Two strictly correlated electrons in a power-law dot with an exponential core

In the continuous plane, two electrons have a density ρ that is the sum of a part ∝ exp(−2r), holding 0.5, and a part ∝ (1 + r²/100)⁻⁵, holding 1.5. Pairs at distance d repel with w = 1/d − 1/√(d² + 16). V is the least mean repulsion of any plan, a joint distribution of the two positions with density ρ.

Bounds on the repulsion are rounded outwards (lower ones down, upper ones up). Gaps come from the printed numbers.

The distance is at most r₁ + r₂, with equality on opposite sides of the centre. Its mean is therefore at most ∫rρ ≈ 0.5·1 + 1.5·4.909 ≈ 7.864, and as w is falling and convex, V ≥ w(∫rρ) ≥ 0.0138. Convexity also makes it best to match small radii with large ones, since swapping partners brings two distances closer together whenever one pair has both larger radii. With N(r) the mean number within r, the optimal plan has N(r₁) = t and N(r₂) = 2 − t, for t uniform in (0, 1). The two radii meet at r = 3.29.

To bound its energy, cut t into K equal slices. Since w is convex, a pair's mean repulsion in a slice is at least w at its mean distance (Jensen), and at most the chord of w there, drawn across all distances that the positions' ranges allow (w at the least, if they are unbounded). For K = 5, with the chords from unrounded radii:
t | inner radius | outer radius | mean distance | repulsion ≥ | ≤
0 to 0.2 | 0 to 0.623 | 8.09 to ∞ | 0.3743 + 10.65 | 0.0054 | 0.0128
0.2 to 0.4 | 0.623 to 1.12 | 6.26 to 8.09 | 0.864 + 7.08 | 0.0134 | 0.0148
0.4 to 0.6 | 1.12 to 1.74 | 5.07 to 6.26 | 1.42 + 5.64 | 0.0184 | 0.0199
0.6 to 0.8 | 1.74 to 2.49 | 4.13 to 5.07 | 2.11 + 4.59 | 0.0211 | 0.0227
0.8 to 1 | 2.49 to 3.29 | 3.29 to 4.13 | 2.89 + 3.70 | 0.0220 | 0.0236

Averaging over the slices, with the last upper bound standing for V in gap/V:
K | V ≥ | V ≤ | gap/V | time
1 | 0.0138 | 0.1110 | 595% | <0.01 s
2 | 0.0153 | 0.0322 | 103% | <0.01 s
5 | 0.01606 | 0.01876 | 17% | <0.01 s
20 | 0.016307 | 0.016512 | 1.3% | 0.03 s
100 | 0.0163315 | 0.0163443 | 0.078% | 0.2 s
500 | 0.01633334 | 0.01633431 | 0.0059% | 0.8 s

The dual certificate is the Kantorovich potential u, with u′(r) = w′(r + f), where f is the partner's radius, and u(∞) = 0. Then u(r₁) + u(r₂) − w(d) is greatest on the plan, where it equals 0.0633, so V = ∫ρu − 0.0633. Uncertified values:
r | N(r) | f | w(r + f) | u(r) | u(f)
0.1 | 0.009 | 16.0 | 0.0018 | 0.0633 | 0.0018
0.25 | 0.049 | 11.6 | 0.0044 | 0.0632 | 0.0045
0.51 | 0.151 | 8.80 | 0.0087 | 0.0627 | 0.0093
0.86 | 0.300 | 7.04 | 0.0137 | 0.0614 | 0.0155
1.3 | 0.464 | 5.84 | 0.0179 | 0.0589 | 0.0222
1.7 | 0.588 | 5.14 | 0.0200 | 0.0561 | 0.0273
2.3 | 0.751 | 4.35 | 0.0215 | 0.0512 | 0.0336
2.9 | 0.904 | 3.686 | 0.0221 | 0.0461 | 0.0393
3.5 | 1.052 | 3.08 | 0.0221 | 0.0409 | 0.0445
4.6 | 1.303 | 2.09 | 0.0212 | 0.0315 | 0.0530
6.3 | 1.606 | 1.102 | 0.0162 | 0.0194 | 0.0602
8.8 | 1.849 | 0.510 | 0.0087 | 0.0093 | 0.0627